Three bosons in a triple well, in one dimension

Three bosons (ħ = m = 1) move in the continuum on the whole line, in the potential v(x) = −5/cosh²(x + 3) − 4/cosh²(x) − 4/cosh²(x − 3). They have the softened dipolar repulsion w(r) = 1/(r² + 1)^(3/2). E is the lowest level, and E′ the second level.

Bounds, including those on v, orbital energies and Onsager's cost, are rounded outwards (lower ones down, upper ones up). Gaps and the percentage recovered come from the printed numbers.

Cutting the line at ±7 with Neumann conditions can only lower E, and v ≥ −0.007 outside. With one, two or three particles out there, their repulsion dropped and the rest bounded as below, the energy is at least −6.767 − 0.007 = −6.774, −3.715 − 2 × 0.007 = −3.729 or −3 × 0.007 = −0.021. So a lower bound for |x| < 7 holds on the whole line, up to −6.774.

Inside the cuts, orbitals 1 to 7 have energies of at least −3.715, −2.983, −2.869, −1.683, −1.280, −0.837, −0.263. Dropping w gives E ≥ −3 × 3.715 = −11.145.

Onsager: w is positive definite, so the three particles with countercharges 1.4, 0.5 and 0.4 at −3, 0 and 3 have energy ≥ 0, self-terms included. In place of their repulsion, v gains 1.4w(|x + 3|) + 0.5w(|x|) + 0.4w(|x − 3|), at a cost of ½(3 + 1.4² + 0.5² + 0.4²)w(0) + 0.9w(3) + 0.56w(6) ≤ 2.716. The new levels inside the cuts give E ≥ −3 × 2.622 − 2.716 = −10.582, recovering 38% of w's effect (about 1.47).

A preliminary trial state gives E ≤ −9.67. Bazley's inequality w ≥ P[P(w + c)⁻¹P]⁻¹P − c holds for any projection P and shift c > 0. If P keeps the orbital products with energy under the cutoff −9.67 + 3c, all others stay at or above −9.67, and a finite matrix gives the bound. Projected singly, the pairs in the orbitals (1,1,1), even or odd under exchange, would trade means for harmonic means:
pair | number | ⟨w⟩ | 1/⟨1/(w + 0.3)⟩ − 0.3
(1,1) even | 3 | 0.694 | 0.602
First order is about −11.145 + 3 × 0.694 ≈ −9.063. The cutoff −8.77 keeps nine states and gives −9.748. The best trial state's main configurations in the first eight orbitals have these uncertified weights.
orbitals | energy | in that matrix's lowest state | in the best trial state
(1,1,2) | −2 × 3.715 − 2.983 = −10.413 | 0.8562 | 0.7999
(1,1,3) | −2 × 3.715 − 2.869 = −10.299 | 0.1108 | 0.1548
(1,1,1) | −3 × 3.715 = −11.145 | 0.0250 | 0.0167
(1,2,3) | −3.715 − 2.983 − 2.869 = −9.567 | 0.0037 | 0.0106
(1,2,2) | −3.715 − 2 × 2.983 = −9.681 | 0.0022 | 0.0094
(1,3,3) | −3.715 − 2 × 2.869 = −9.453 | 0.0013 | 0.0040
(1,2,7) | −3.715 − 2.983 − 0.263 = −6.961 | left out | 0.0008
all others | – | 0.0008 | 0.0038

Rayleigh–Ritz with walls at ±7 gives upper bounds, and gaps are relative to w's effect, 1.47.
c | cutoff | Neumann states | lower | upper | gap | time
0.3 | −8.77 | 9 | −9.748 | −9.660 | 6.0% | 30 ms
1 | −6.67 | 36 | −9.698 | −9.666 | 2.2% | 30 ms
2 | −3.67 | 138 | −9.6791 | −9.6734 | 0.39% | 40 ms
3 | −0.67 | 349 | −9.6762 | −9.6744 | 0.12% | 70 ms
5 | 5.33 | 1011 | −9.67511 | −9.67485 | 0.018% | 0.45 s
So −9.67511 ≤ E ≤ −9.67485. The trial state has ⟨Σw⟩ ≈ 0.695 and largest natural occupations 2.169, 0.811, 0.017, 0.003, with 1.95, 0.54 and 0.51 particles nearest to x = −3, 0 and 3.

The same method encloses the other states.
state | bound without w (inside the cuts) | main orbitals and weight | lower | upper | minus E
second level | −10.413 | (1,1,3), 76% | −9.59655 | −9.59630 | [0.07830, 0.07881]
third level | −10.299 | (1,2,3), 47% | −9.460422 | −9.460383 | [0.214428, 0.214727]

Other repulsions give:
w | E | E′ − E
0.1/(r² + 1)^(3/2) | [−10.93643, −10.93634] | [0.60381, 0.60394]
0.25/(r² + 1)^(3/2) | [−10.62979, −10.62933] | [0.41441, 0.41505]
0.5/(r² + 1)^(3/2) | [−10.1438, −10.1425] | [0.13188, 0.13390]
1.5/(r² + 1)^(3/2) | [−9.44694, −9.44660] | [0.14510, 0.14814]